Ground-state bootstrap of coupled anharmonic modes

On the whole of ℝ², with ħ = 1, H = ½(p_x² + p_y²) + V and
  V = −x² + x⁴ + 0.5y² + y⁴ + 0.1xy − 2xy².
Bound the ground energy E₀ on both sides.

Bounds, including derived ones, are rounded outwards (lower ones down, upper ones up). Widths and growth factors come from the printed numbers, and keep two significant digits.

The partial derivatives of V are
  V_x = 4x³ − 2y² − 2x + 0.1y
  V_y = 4y³ − 4xy + 0.1x + y
Stationarity, ⟨[H, O]⟩ = 0, gives
  O = xp_x: ⟨p_x²⟩ = 4⟨x⁴⟩ − 2⟨xy²⟩ − 2⟨x²⟩ + 0.1⟨xy⟩
  O = yp_y: ⟨p_y²⟩ = 4⟨y⁴⟩ − 4⟨xy²⟩ + 0.1⟨xy⟩ + ⟨y²⟩
  O = p_x: 4⟨x³⟩ − 2⟨y²⟩ − 2⟨x⟩ + 0.1⟨y⟩ = 0
  O = p_y: 4⟨y³⟩ − 4⟨xy⟩ + 0.1⟨x⟩ + ⟨y⟩ = 0
So E₀ = ⟨ε⟩, with ε = 3x⁴ + 3y⁴ − 5xy² − 2x² + 0.2xy + y².

Every state has ⟨O†O⟩ ≥ 0, and the ground state also has ⟨O†[H, O]⟩ ≥ 0, as O cannot lower its energy. For O = ∂_x + W, with a polynomial W, these are ⟨P⟩ ≥ 0 and ⟨N⟩ ≥ 0, where
  P = xV_x + W² − W_x, N = ½V_xx − 2WV_x + 0.5|∇W|², and likewise in the other variables.

From below:
  O = ∂_x − 0.1 + 0.8x + 0.7x² − 1.3y²: P₁ = 4.49x⁴ − 1.82x²y² + 1.69y⁴ + 1.12x³ − 4.08xy² − 1.5x² + 0.1xy + 0.26y² − 1.56x − 0.79
  O = ∂_y + 0.1x + 1.4y − 0.6xy: P₂ = 0.36x²y² + 4y⁴ − 0.12x²y − 5.68xy² + 0.01x² + 0.38xy + 2.96y² + 0.6x − 1.4
  ε − 0.5P₁ − 0.5P₂ = 0.755x⁴ + 0.73x²y² + 0.155y⁴ − 0.56x³ + 0.06x²y − 0.12xy² − 1.255x² − 0.04xy − 0.61y² + 0.48x + 1.095
This equals 0.38 + vᵀGv, where the positive pivots of G's Gaussian elimination show that it is a sum of squares:
  v = (y², xy, x², y, x, 1), G = [0.155, 0, 0.304, 0, −0.0945, −0.316; 0, 0.122, 0, 0.0345, 0.0229, −0.015; 0.304, 0, 0.755, 0.0071, −0.28, −0.699; 0, 0.0345, 0.0071, 0.022, −0.005, 0; −0.0945, 0.0229, −0.28, −0.005, 0.143, 0.24; −0.316, −0.015, −0.699, 0, 0.24, 0.715], pivots ≈ 0.16, 0.12, 0.16, 0.012, 0.020, 0.021
Hence E₀ ≥ 0.38.

From above:
  O = ∂_x + 3.1x: N₃ = −24.8x⁴ + 12.4xy² + 18.4x² − 0.62xy + 3.805
  O = ∂_y + 2.9y: N₄ = −23.2y⁴ + 23.2xy² − 0.58xy + 0.2y² − 2x + 4.705
  −ε − 0.13N₃ − 0.16N₄ − 0.04V_x = 0.224x⁴ + 0.712y⁴ − 0.16x³ − 0.324xy² − 0.392x² − 0.0266xy − 0.952y² + 0.4x − 0.004y − 1.24745
This equals −1.86 + vᵀGv:
  v = (y², x², y, x, 1), G = [0.712, 0, 0, −0.162, −0.49; 0, 0.224, 0, −0.08, −0.24; 0, 0, 0.028, −0.0133, −0.002; −0.162, −0.08, −0.0133, 0.088, 0.2; −0.49, −0.24, −0.002, 0.2, 0.61255], pivots ≈ 0.71, 0.22, 0.028, 0.016, 0.018
Hence E₀ ≤ 1.86.

Give weight 1 to x and y and weight 2 to each momentum. Both conditions, for all O up to a total weight, and stationarity, for products of two such O, form a semidefinite program in the moments. Its least and greatest ⟨H⟩ bound E₀, and its duals are checked exactly. The width between the bounds is relative to the zero-point energy, E₀ − min V ≈ 1.67.

constraints | free moments | lower | upper | width | seconds
⟨V⟩ with position moments only | 14 | −0.6583 | none | — | 0.01
weight 2, without ⟨O†[H, O]⟩ ≥ 0 | 11 | 0.52 | none | — | 0.02
weight 2 (8 operators) | 17 | 0.52 | 1.79 | 0.76 | 0.04
weight 3 (16 operators) | 35 | 0.990 | 1.18 | 0.11 | 0.09
weight 4 (30 operators) | 52 | 1.01323 | 1.0208 | 0.0045 | 0.5
weight 5 (50 operators) | 85 | 1.0134355 | 1.013460 | 1.5×10⁻⁵ | 2
weight 6 (80 operators) | 115 | 1.01343673 | 1.01343695 | 1.3×10⁻⁷ | 13

Trial states give E₀ ≤ 1.054 (Hartree product) and E₀ ≤ 1.01343676 (44 oscillator states a variable). The bootstrap's upper bound passes the first at weight 4.

With constraints left out at weight 4, each bound's distance from the opposite end of the best interval, [1.01343673, 1.01343676], grows by the factor in brackets:

restriction | lower | upper
no product of two momenta | 1.0121 (×6.5) | 1.026 (×1.7)
⟨O†O⟩ only without momenta | 0.64 (×1800) | 1.34 (×44)
⟨O†[H, O]⟩ ≥ 0 only to weight 3, stationarity kept | 0.998 (×75) | 1.17 (×21)
no O of weight 4 acts on x | 0.999 (×70) | 1.105 (×12)
no O of weight 4 acts on y | 1.0082 (×25) | 1.064 (×6.9)

The same constraints bound other means. The further columns are uncertified.

mean of | certified at weight 4 | a loose optimum at weight 2, without ⟨O†[H, O]⟩ ≥ 0 | Hartree product state
x | [0.330, 0.342] | 0.16 | 0.33
y | [−0.0247, −0.0207] | −0.038 | −0.012
x² | [0.4641, 0.4703] | 0.72 | 0.45
y² | [0.3198, 0.3240] | 0.42 | 0.30
xy | [−0.0207, −0.0169] | −0.057 | −0.0040
x⁴ | [0.5084, 0.5159] | 0.57 | 0.48
p_x² | [0.805, 0.819] | 0.49 | 0.81

The covariance of x and y is in [−0.0139, −0.0084], so they are anticorrelated. The variance of x is at least 0.347, so the dipole sum rule makes its polarizability at least 4 × 0.347² ≥ 0.481. The harmonic approximation min V + ½Σω, with min V ≈ −0.658 and ω ≈ 1.90, 3.35, gives 1.967, which is provably too high.